Shooting with a truncated series for a linear-plus-quadratic potential in three dimensions

(a) A particle in three dimensions has H = −∇² + V with V = r²/4 + 9r (ħ²/2m = 1). E₀ is its lowest energy. Enclose E₀ with a few terms of a Taylor series.
(b) E₀ is its lowest energy with angular momentum ℓ = 1. The rest is as in (a).
(c) E₀ is its lowest energy with angular momentum ℓ = 2. The rest is as in (a).

(a) The ground state has no node, so work among radial states. Here ∇²ψ = ψ″ + 2ψ′/r, with weight r².

Solve (H − E)Pφ = 0 by a series P = Σcₙrⁿ with c₀ = 1, and cut it off, leaving (H − E)Pφ = Rφ. If P > 0 and R ≥ 0, Barta's inequality gives E₀ ≥ E. If R ≤ 0 up to a first zero of P, then Pφ cut off there is a trial state, and E₀ ≤ E.

With E = 9 and φ = e^(−2r), n(n + 1)cₙ = 4ncₙ₋₁ − 13cₙ₋₂ + 9cₙ₋₃ + (1/4)cₙ₋₄. So c₁ = 4/2 = 2, c₂ = (16 − 13)/6 = 1/2, c₃ = (6 − 26 + 9)/12 = −11/12, c₄ = (−44/3 − 13/2 + 18 + 1/4)/20 = −7/48 and c₅ = (−35/12 + 143/12 + 9/2 + 1/2)/30 = 7/15. Stopping there,
  P = 7r⁵/15 − 7r⁴/48 − 11r³/12 + r²/2 + 2r + 1 = (r − 3/2)²(7r³/15 + 301r²/240 + 40r/27 + 4/9) + 679r³/2160 + 537r²/320 > 0
  R = 7r⁷/60 + 3997r⁶/960 − 913r⁵/120 + 1193r⁴/240 = r⁴(r − 1)²(7r/60 + 1407/320) + 171r⁵/160 + 551r⁴/960 ≥ 0
so E₀ ≥ 9.

With E = 12 and φ = e^(−5r/2), n(n + 1)cₙ = 5ncₙ₋₁ − (73/4)cₙ₋₂ + 9cₙ₋₃ + (1/4)cₙ₋₄. So c₁ = 5/2, c₂ = (25 − 73/4)/6 = 9/8 and c₃ = (135/8 − 365/8 + 9)/12 = −79/48. Stopping there,
  P(2) = 1 + 5 + 9/2 − 79/6 < 0
  −R = 79r⁵/192 + 465r⁴/32 − 7831r³/192 + 2947r²/96 = (79/192)r³(r − 3/2)² + (1009/64)r²(r − 4/3)² + 253r³/768 + 769r²/288 ≥ 0 up to r = 2
so E₀ ≤ 12.

So 9.0 ≤ E₀ ≤ 12.0, a gap of 29% of the zero-point energy. Numerically (uncertified) E₀ ≈ 10.28. On the same scale the lower bound misses it by 12%, and the upper by 17%.

(b) Writing ψ = rYf(r), with Y a spherical harmonic, makes f a radial function in 5 dimensions, with ∇²f = f″ + 4f′/r and weight r⁴.

With E = 13 and φ = e^(−3r), n(n + 3)cₙ = (6n + 6)cₙ₋₁ − 22cₙ₋₂ + 9cₙ₋₃ + (1/4)cₙ₋₄. So c₁ = 12/4 = 3 and c₂ = (54 − 22)/10 = 16/5. Stopping there,
  P = 16r²/5 + 3r + 1 > 0
  R = 4r⁴/5 + 591r³/20 − 863r²/20 + 99r/5 = (744769/31680)r(r − 792/863)² + 4r⁴/5 + 38275r³/6336 ≥ 0
so E₀ ≥ 13.

With E = 31/2 and φ = e^(−3r), n(n + 3)cₙ = (6n + 6)cₙ₋₁ − (49/2)cₙ₋₂ + 9cₙ₋₃ + (1/4)cₙ₋₄. So c₁ = 12/4 = 3, c₂ = (54 − 49/2)/10 = 59/20, c₃ = (354/5 − 147/2 + 9)/18 = 7/20 and c₄ = (21/2 − 2891/40 + 27 + 1/4)/28 = −1381/1120. Stopping there,
  P(3) = 1 + 9 + 531/20 + 189/20 − 111861/1120 < 0
  −R = 1381r⁶/4480 + 12331r⁵/1120 − 10911r⁴/320 + 3593r³/140 = r³(r − 3/2)²(1381r/4480 + 48987/4480) + r³(r − 1)² + 239r⁴/17920 + 1101r³/17920 ≥ 0 up to r = 3
so E₀ ≤ 31/2 = 15.5.

So 13.00 ≤ E₀ ≤ 15.50, a gap of 17% of the height above the bottom of the well. Numerically (uncertified) E₀ ≈ 14.861. On the same scale the lower bound misses it by 13%, and the upper by 4.3%.

(c) Writing ψ = r²Yf(r), with Y a spherical harmonic, makes f a radial function in 7 dimensions, with ∇²f = f″ + 6f′/r and weight r⁶.

With E = 17 and φ = e^(−3r), n(n + 5)cₙ = (6n + 12)cₙ₋₁ − 26cₙ₋₂ + 9cₙ₋₃ + (1/4)cₙ₋₄. So c₁ = 18/6 = 3 and c₂ = (72 − 26)/14 = 23/7. Stopping there,
  P = 23r²/7 + 3r + 1 > 0
  R = 23r⁴/28 + 849r³/28 − 1629r²/28 + 207r/7 = r(r − 1)²(23r/28 + 207/7) + 67r³/28 + r²/7 ≥ 0
so E₀ ≥ 17.

With E = 20 and φ = e^(−3r), n(n + 5)cₙ = (6n + 12)cₙ₋₁ − 29cₙ₋₂ + 9cₙ₋₃ + (1/4)cₙ₋₄. So c₁ = 18/6 = 3, c₂ = (72 − 29)/14 = 43/14, c₃ = (645/7 − 87 + 9)/24 = 33/56 and c₄ = (297/14 − 1247/14 + 27 + 1/4)/36 = −379/336. Stopping there,
  P(3) = 1 + 9 + 387/14 + 891/56 − 10233/112 < 0
  −R = 379r⁶/1344 + 2241r⁵/224 − 13031r⁴/336 + 505r³/14 = r³(r − 2)²(379r/1344 + 2105/672) + 8r³(r − 575/336)² + 1595r³/14112 ≥ 0 up to r = 3
so E₀ ≤ 20.

So 17.0 ≤ E₀ ≤ 20.0, a gap of 16% of the height above the bottom of the well. Numerically (uncertified) E₀ ≈ 18.87. On the same scale the lower bound misses it by 9.9%, and the upper by 6.0%.